Inversion of nitramide with a breathing coordinate

In nitramide (SMILES N[N+](=O)[O-]), let x be the part of the nuclei's displacement that changes sign when the pyramid at the N of NH₂ inverts, and y the accompanying part that does not, in mass-weighted units of 0.563 and 0.161 √u Å. In cm⁻¹, on the whole plane,

H = −53.2 ∂²/∂x² − 650 ∂²/∂y² + V(x) + 2620(y − x²)², V = −1644.8x² + 759.2x⁴ + 47.3x⁶.

The surface was fitted to MP2/def2-TZVPP energies near the valley, for |x| ≤ 1.25 (rms error 70 cm⁻¹); the rounded numbers define H. With other modes frozen and an approximate barrier, its splittings can be far from the molecule's. Bound the lowest levels that are even and odd in x, E₀ and E₁, and δ = E₁ − E₀. All claims are about this model, not about experiment.

Bounds, including intermediate ones, derived ones and any figure marked "at least", are rounded outwards (lower ones down, upper ones up). Percentages and values of δ come from the printed numbers.

The valley y = x² has minima of −838.4 at x = ±0.996. At each x, the motion in y is an oscillator with ground energy √(650·2620) ≥ 1304.990. Replacing it by that number lowers H (Brattsev and Epstein's form of the Born–Oppenheimer bound). The remaining −53.2 d²/dx² + V has certified levels above −448.366 and −426.052, so E₀ and E₁ are at least 856.624 and 878.938.

The same oscillator state, f(x)exp(−a(y − x²)²/2) with a = √(2620/650), gives Born and Huang's upper bounds. Its dependence on x adds 2·53.2·ax² ≤ 213.7x² to V, and the levels are at most 1008.159 and 1052.766. Holding the Gaussian at y = 0.56 instead turns V into 821.632 − 4579.2x² + 3379.2x⁴ + 47.3x⁶, and gives 1233.993 and 1255.579.

For a convergent lower bound, set aside 0.2 of the spring as a fixed oscillator:

2620(y − x²)² = 524(y − 0.56)² + 2096S² − (524/0.8)(x² − 0.56)², S = y − 0.56 − (x² − 0.56)/0.8.

V plus the negative term is about −24390.21 + 5447.6x² + (671.8 + 47.3x²)(x² − 6)². So H is two oscillators, with quanta 1076.7 and 1167.2, plus squares. Bazley and Fox's S² ≥ SPS, with P the projector on products of N states in x, of one parity, and L in y, and the like for the other squares, leaves a finite matrix. The upper ends are Ritz values in (N + 2) × (L + 1) states. Past 8 × 6, each row is the tightest on E₀ of three sizes tried.

N × L | E₀ | E₁ | δ | time
3 × 2 | [−16198, 1128] | [−15047, 1143] | [−16175, 17341] | 20 ms
4 × 3 | [−13753, 1027] | [−12570, 1059] | [−13597, 14812] | 20 ms
6 × 4 | [−8723, 992] | [−7493, 1024] | [−8485, 9747] | 30 ms
8 × 6 | [−3901, 975] | [−2808, 1008] | [−3783, 4909] | 30 ms
11 × 8 | [970.4, 972.2] | [1003.8, 1005.5] | [31.6, 35.1] | 70 ms
11 × 14 | [971.7487, 971.7575] | [1005.0977, 1005.1042] | [33.340, 33.356] | 200 ms
15 × 19 | [971.756231, 971.756281] | [1005.10303, 1005.10308] | [33.34674, 33.34685] | 500 ms

This passes the adiabatic lower bound at 11 × 8. Relative to the zero-point energy 1810, that bound is off by 6.4%, Born and Huang's by 2.0% and the fixed Gaussian's by 14%. For this model of nitramide, the best bounds above give 33.34674 ≤ δ ≤ 33.34685. Differences of one-sided bounds are not bounds: the valley alone gives δ ≈ 22.314 (too low), Born and Huang's state gives δ ≈ 44.607 (too high) and the fixed Gaussian gives δ ≈ 21.586 (too low). E₀ lies below the saddle's energy plus the zero-point energy in y, by at least 330.

Gaps and ratios use the printed bounds unless stated. Intermediate decimals and uncertified values are each rounded from full precision.